Is there a gap in a four-state chain with the moves 02 ↔ 33, 03 ↔ 31 and 11 ↔ 22?

Each site of an infinite chain has the states |0⟩, |1⟩, |2⟩, |3⟩, and H = Σhᵢ, where hᵢ acts on 2 consecutive sites as P₁ + P₂ + P₃ + P₄, with orthogonal projectors on
P₁: 2|02⟩ − 3|33⟩
P₂: |03⟩ − 3|31⟩
P₃: |11⟩ − |22⟩
P₄: |01⟩
Bound Δ, the infimum of the positive spectrum over all finite defects and domain walls between zero-energy states.

Lower bounds on the levels εₘ are rounded down.

Up to period 3, the repeating patterns on which no term acts are 0, 12, 23 and 132.

On 3 sites, h₁+h₂ splits the strings on which it acts into connected classes:
001 (and 6 more with this spectrum): 1
002 033 313: [[40,−60,0], [−60,103,−39], [0,−39,117]]/130, characteristic polynomial x(130x² − 260x + 121), eigenvalues 0, 0.737, 1.26
003 031 311 322: [[1,−3,0,0], [−3,10,−3,0], [0,−3,14,−5], [0,0,−5,5]]/10, characteristic polynomial x(x − 1)(50x² − 100x + 23), eigenvalues 0, (10 − 3√6)/10, 1, (10 + 3√6)/10
011 022 332: [[39,−13,0], [−13,21,−12], [0,−12,18]]/26, characteristic polynomial (x − 1)(26x² − 52x + 9), eigenvalues (26 − √442)/26, 1, (26 + √442)/26
020 330 (and 8 more with this spectrum): [[4,−6], [−6,9]]/13, eigenvalues 0, 1
021 303 331: [[40,0,−60], [0,13,−39], [−60,−39,207]]/130, characteristic polynomial x(130x² − 260x + 49), eigenvalues 0, 0.211, 1.79
023 302 333: [[4,0,−6], [0,4,−6], [−6,−6,18]]/13, eigenvalues 0, 4/13, 22/13
111 122 221 (and 1 more with this spectrum): [[2,−1,−1], [−1,1,0], [−1,0,1]]/2, eigenvalues 0, 1/2, 3/2

Lower bounds. Let εₘ be the least nonzero level of m consecutive terms with open ends. Terms more than 1 apart commute, so their products are ≥ 0, and ‖h‖ ≤ 1. Squaring the block and adding its translates, as Knabe did, then gives Δ ≥ (mεₘ − 1)/(m − 1), which no length below makes positive. A semidefinite program also looks for a γ for which H² − γH splits into positive m-term pieces and positive distant products, so Δ ≥ γ.
m | largest matrix | εₘ ≥ | in the class of | unknowns in the program | γ | seconds
2 | 4 | 0.1913 | 011 | 4 | fails (≈ −0.38) | 0.02
3 | 7 | 0.00277 | 0112 | 43 | fails (≈ −0.10) | 0.07
4 | 13 | 0.000367 | 01121 | 331 | fails (≈ −0.030) | 0.3
5 | 23 | 0.00008 | 011112 | – | not run | 0.3

Upper bounds. H maps a finite defect in such patterns only to other shapes and positions of it, and any positive level among these is at least Δ (z is the Bloch phase per step, tried at ±1). A search of hundreds of defects for low levels gave these examples:
- …000 10102 000… and …000 10133 000… form a closed class, which stays in place. On it 13H = [[30,−6], [−6,35]]. Here the lowest level is 2.
- …000 1 000… cannot move. On it H = 1.
- …1212 2 2121… and …2121 1 1212… form a closed class, which travels in steps of 2. On it 2H = [[2,−1−z⁻¹], [−1−z,2]]. Its rank is 1 at z = 1, with null vector (1, 1), but 2 at z = −1. So a band rises continuously from zero, as about 0.50 times the squared change in wave number.

Hence Δ = 0, and no block of any length could give a positive bound.